Casimir inequalities for a spin-½ Heisenberg strip with five sites and two squares per cell

Each cell n ∈ ℤ has spins aₙ, bₙ, cₙ, dₙ and fₙ of length ½ (ħ = 1), and

H = Σₙ [aₙ·bₙ + fₙ·aₙ₊₁ + aₙ·cₙ + cₙ·aₙ₊₁ + bₙ·dₙ + dₙ·fₙ + cₙ·dₙ].

Bound the ground-state energy per cell, e, in exact rationals by adding angular momenta.

Bounds and percentage ranges are rounded outwards (lower ends down, upper ends up), but a fraction's decimal after ≈ is rounded to the nearest. The gap and percentages come from the printed bounds.

Averaged over n, let x = ⟨aₙ·bₙ + fₙ·aₙ₊₁⟩/2, y = ⟨aₙ·cₙ + cₙ·aₙ₊₁⟩/2, z = ⟨bₙ·dₙ + dₙ·fₙ⟩/2 and u = ⟨cₙ·dₙ⟩, so that e = 2x + 2y + 2z + u. A block here is two groups of spins, with one coupling inside each and one between them. The pairs in a group of total length A add up to [A(A + 1) − Σs(s + 1)]/2, and groups of lengths A ≥ B have a scalar product in [−B(A + 1), AB]. A block's lowest level, averaged over its images under the lattice's symmetries, is a linear inequality on the means, and a linear program combines these.

Single bonds give x ≥ −3/4, y ≥ −3/4, z ≥ −3/4 and u ≥ −3/4, so e ≥ −3/2 − 3/2 − 3/2 − 3/4 = −21/4 = −5.25.

Blocks of three spins:
- a₂·(f₁ + b₂) ≥ −½×(1 + 1), so x ≥ −1/2 (the last optimum had −3/4).
- c₁·(a₁ + a₂) ≥ −½×(1 + 1), so y ≥ −1/2 (was −3/4).
- d₁·(b₁ + f₁) ≥ −½×(1 + 1), so z ≥ −1/2 (was −3/4).
- d₁·(b₁ + c₁) ≥ −½×(1 + 1), so z + u ≥ −1 (was −3/2).
Then e = 2x + 2y + z + (z + u) ≥ −1 − 1 − 1/2 − 1 = −7/2 = −3.5. An optimal point is x = −1/2, y = −1/2, z = −1/2, u = −1/2.

Blocks of four spins:
- a₂·(f₁ + b₂ + c₂) ≥ −½×(3/2 + 1), so 2x + y ≥ −5/4 (was −3/2).
- a₂·(c₁ + f₁ + c₂) ≥ −½×(3/2 + 1), so x + 2y ≥ −5/4 (was −3/2).
- d₁·(b₁ + c₁ + f₁) ≥ −½×(3/2 + 1), so 2z + u ≥ −5/4 (was −3/2).
Then e = (2/3)(2x + y) + (2/3)(x + 2y) + (2z + u) ≥ −5/6 − 5/6 − 5/4 = −35/12 ≈ −2.9167. An optimal point is x = −5/12, y = −5/12, z = −1/2, u = −1/4.

Blocks of five spins:
- a₂·(c₁ + f₁ + b₂ + c₂) ≥ −½×(2 + 1), so x + y ≥ −3/4 (was −5/6).
Then e = 2(x + y) + (2z + u) ≥ −3/2 − 5/4 = −11/4 = −2.75. An optimal point is x = −1/2, y = −1/4, z = −1/4, u = −3/4. Such blocks of six gain nothing in x, y, z and u alone.

All two-group blocks of up to six among seven consecutive spins (ordered a₁, b₁, c₁, d₁, f₁, a₂, …), with 19 unknowns, stay at −11/4.

From above, take products of blocks in which two groups at full length are coupled to their least total spin. The projection theorem gives the moments, and a bond between blocks has their product. Periods of 1 and 2 cells were searched.
- Single spins, repeated every cell: point a₁, d₁ up and b₁, c₁, f₁ down. Then x = −1/4, y = −1/4, z = −1/4 and u = −1/4, so e ≤ −7/4 = −1.75.
- Pairs: nothing lower was found.
- Up to five spins, repeated every cell: couple b₁ + c₁ + f₁ (spin 3/2) with a₁ + d₁ (spin 1) to total spin ½, pointing up, so that, for example, ⟨a₁·b₁⟩ = −5/12, ⟨bᶻ₁⟩ = 5/18 and ⟨aᶻ₁⟩ = −1/6. Then x = (−5/12 − 5/108)/2 = −25/108, y = (−5/12 − 5/108)/2 = −25/108, z = −5/12 and u = −5/12, so e ≤ −235/108 ≈ −2.1759.

Numerically, locally translation-invariant density matrices on 11 spins certify e ≥ −2.632 (0.8 s for the best cluster tried), and a matrix-product state of bond dimension 32 certifies e ≤ −2.612 (0.8 s). The gap between the rational bounds −11/4 and −235/108 is 0.574, about 22% of |e| ≈ 2.612. By the numerical bounds, the rational lower bound's own error is 20 to 25% of that gap.

The matrix-product state has x = −0.376, y = −0.325, z = −0.410 and u = −0.390 (uncertified). Its excess over −11/4 is the sum of each inequality's slack times its multiplier:

inequality | slack | multiplier | product
x + y ≥ −3/4 | 0.049 | 2 | 0.098
2z + u ≥ −5/4 | 0.040 | 1 | 0.040

These products, from the rounded means, add up to 0.138.

With coupling J on the u bonds, e = 2x + 2y + 2z + Ju. Other blocks can then be used too:
- c₁·(a₁ + d₁) ≥ −½×(1 + 1), so y + u ≥ −1.

J | optimal x, y, z, u | e ≥
0 to 1 | −1/4, −1/2, −1/2, −1/4 | −5/2 − (1/4)J
1 to 4 | −1/2, −1/4, −1/4, −3/4 | −2 − (3/4)J